Free energy of the four-state Potts antiferromagnet on the bilayer square lattice with two types of bond

The infinite bilayer square lattice has sites A and B in each cell (x,y). With a bare letter meaning cell 0, the bonds of type 1 are the translates of A–A(1,0), A–B and B–B(1,0); those of type 2 are the translates of A–A(0,1) and B–B(0,1). Each site has one of the colours a, b, c, d, and δᵢⱼ is 1 for equal colours and 0 otherwise. The Boltzmann weight has a factor (4/5)^δᵢⱼ for each bond of type 1 and (1/4)^δᵢⱼ for each bond of type 2. Z sums these weights on a box of N sites with free boundaries. Bound p = lim (ln Z)/N, which is −βf per site.

Bounds are rounded outwards (lower ones down, upper ones up). Gaps and percentages come from the printed numbers, unless stated otherwise.

The best product state found is uniform. By Gibbs–Bogoliubov, p is at least any state's entropy plus its mean log weight, here ln 4 + (3/8) ln(4/5) + (1/4) ln(1/4), so p ≥ 0.9560.

Order the sites by y, then x, then letter, and write the weight as a product of one factor W per site, which depends on that site and on a few earlier ones, its shield. Summing over the last site turns its W into a number R(shield), and so on backwards, so each site multiplies Z by between min R and max R. Moving a positive factor from some sites in one W to their translates in another leaves p unchanged, and can make R more even. Each site is numbered 0, and its shield 1, 2, … is the first k of its list, but always includes those before the semicolon, with which it interacts.
A: A(−1,0), A(0,−1); A(1,−1), B(0,−1), B(−1,0), B(1,−1), A(2,−1), A(−2,0)
B: A, B(−1,0), B(0,−1); B(1,−1), A(1,−1), B(2,−1), A(−1,0), B(−2,0)
Shield states are listed up to permuting the colours.

With nothing moved, only the sites that interact with site 0 matter.
A: W = (4/5)^δ₀₁ · (1/4)^δ₀₂, so R(aa) = 1/5 + 3 = 16/5, R(ab) = 4/5 + 1/4 + 2 = 61/20.
B: W = (4/5)^(δ₀₁ + δ₀₂) · (1/4)^δ₀₃, so R(aaa) = 4/25 + 3 = 79/25, R(aab) = 16/25 + 1/4 + 2 = 289/100, R(aba) = R(abb) = 1/5 + 4/5 + 2 = 3, R(abc) = 2×4/5 + 1/4 + 1 = 57/20.
Hence 61/20 × 57/20 ≤ e^(2p) ≤ 16/5 × 79/25, and 1.081 ≤ p ≤ 1.157.

At k = 3, move factors from 1,2 of A to 0,3 of A.
A: W = (4/5)^δ₀₁ · (1/4)^δ₀₂ · (20/19)^(δ₀₃ − δ₁₂), so R(aaa) = 1/5 + 3×19/20 = 61/20, R(aab) = 19/100 + 1 + 2×19/20 = 309/100, R(aba) = 16/19 + 1/4 + 2 = 235/76, R(abb) = 4/5 + 5/19 + 2 = 291/95, R(abc) = 4/5 + 1/4 + 20/19 + 1 = 1179/380.
B: W = (4/5)^(δ₀₁ + δ₀₂) · (1/4)^δ₀₃, so R(aaa) = 4/25 + 3 = 79/25, R(aab) = 16/25 + 1/4 + 2 = 289/100, R(aba) = R(abb) = 1/5 + 4/5 + 2 = 3, R(abc) = 2×4/5 + 1/4 + 1 = 57/20.
Hence 61/20 × 57/20 ≤ e^(2p) ≤ 1179/380 × 79/25, and 1.081 ≤ p ≤ 1.142.

At k = 4, move factors from 1,2 of A to 0,3 of A; 2,3 of A to 1,0 of A; 2,4 of A to 1,0 of B; 1,3 of B to 0,4 of A; 2,3 of B to 0,4 of B and 3,4 of B to 2,0 of B.
A: W = (4/5)^δ₀₁ · (1/4)^δ₀₂ · (20/19)^(δ₀₃ − δ₁₂) · (88/89)^(δ₀₁ − δ₂₃) · (98/97)^δ₂₄ · (23/22)^δ₀₄, so R(aaaa) = 3.123, R(aaab) = 3.126, R(aaba) = 3.128, R(aabb) = 3.133, R(aabc) = 3.131, R(abaa) = 0.870 + 0.250 + 2 = 3.120, R(abab) = 3.126, R(abac) = 3.128, R(abba) = 3.125, R(abbb) = 3.133, R(abbc) = 3.135, R(abca) = 3.130, R(abcb) = 3.137, R(abcc) = 0.791 + 0.250 + 1.100 + 1 = 3.141, R(abcd) = 3.139.
B: W = (4/5)^(δ₀₁ + δ₀₂) · (1/4)^δ₀₃ · (97/98)^δ₀₁ · (22/23)^δ₁₃ · (20/19)^(δ₀₄ − δ₂₃) · (87/88)^(δ₀₂ − δ₃₄), so R(aaaa) = 2.909, R(aaab) = 2.916, R(aaba) = 2.909, R(aabb) = 2.923, R(aabc) = 0.626 + 0.250 + 1.053 + 1 = 2.929, R(abaa) = 2.902, R(abab) = 2.899, R(abac) = 2.909, R(abba) = 2.880, R(abbb) = 2.883, R(abbc) = 2.890, R(abca) = 2.874, R(abcb) = 0.7918 + 0.8325 + 0.2500 + 1 ≈ 2.874, R(abcc) = 2.879, R(abcd) = 2.885.
Hence, rounding outwards, 3.120 × 2.874 ≤ e^(2p) ≤ 3.142 × 2.929, and 1.096 ≤ p ≤ 1.110.

Next, arbitrary moved factors are optimized for each side separately, the lower one by a local search. The upper bound is then the Markov entropy decomposition, which replaces the entropy per site by that of a site given its shield. Gaps are relative to Δ = p − 0.9560, the gain over uniformly random states, which is 0.147 at the midpoint of the best bounds.
k | shield states | p ≥ | p ≤ | gap/Δ | time
2 | 7 | 1.081 | 1.157 | 52% | 0.07 s
3 | 10 | 1.086 | 1.140 | 37% | 0.08 s
4 | 30 | 1.0992 | 1.1081 | 6.1% | 0.1 s
5 | 102 | 1.1003 | 1.1039 | 2.4% | 0.1 s
6 | 374 | 1.1011 | 1.1034 | 1.6% | 0.2 s
7 | 1,430 | 1.10210 | 1.10302 | 0.63% | 0.6 s
8 | 5,590 | 1.10226 | 1.10274 | 0.33% | 5 s

Adding B(0,−1) for A and B(1,−1) for B at k = 4 divides the gap by 6.1, while adding A(1,−1) for A at k = 3 removes 29% of it. The Bethe approximation, 1.10172, lies 0.37% of Δ below the best lower bound. At k = 6, the upper bound is 1.157 with nothing moved, no better with one-site factors, 1.1046 with pairs, 1.1035 with triples and 1.1034 with four-site factors, as with all factors. Leaving one site that doesn't interact with site 0 out of a k = 6 shield raises the unrounded upper bound by these shares of Δ: for A, A(1,−1) 12%, B(0,−1) 12%, B(−1,0) 2.9%, B(1,−1) 0.29%; for B, B(1,−1) 11%, A(1,−1) 0.33%, B(2,−1) 0.14%.

The local distribution that attains the k = 8 upper bound has, uncertified, ⟨δᵢⱼ⟩ = 0.204 on type 1 and ⟨δᵢⱼ⟩ = 0.076 on type 2, against 0.250 and 0.250 in the product state. With the weight (1/4)^(δᵢⱼ) changed to w^(δᵢⱼ), w = 5/21 gives p ≤ 1.09911 and w = 21/80 gives p ≤ 1.10654. As p is convex in ln w, with slope ⟨δᵢⱼ⟩ on type 2, chords to p ≥ 1.10226 prove 0.064 ≤ ⟨δᵢⱼ⟩ ≤ 0.088, averaged over bonds of type 2.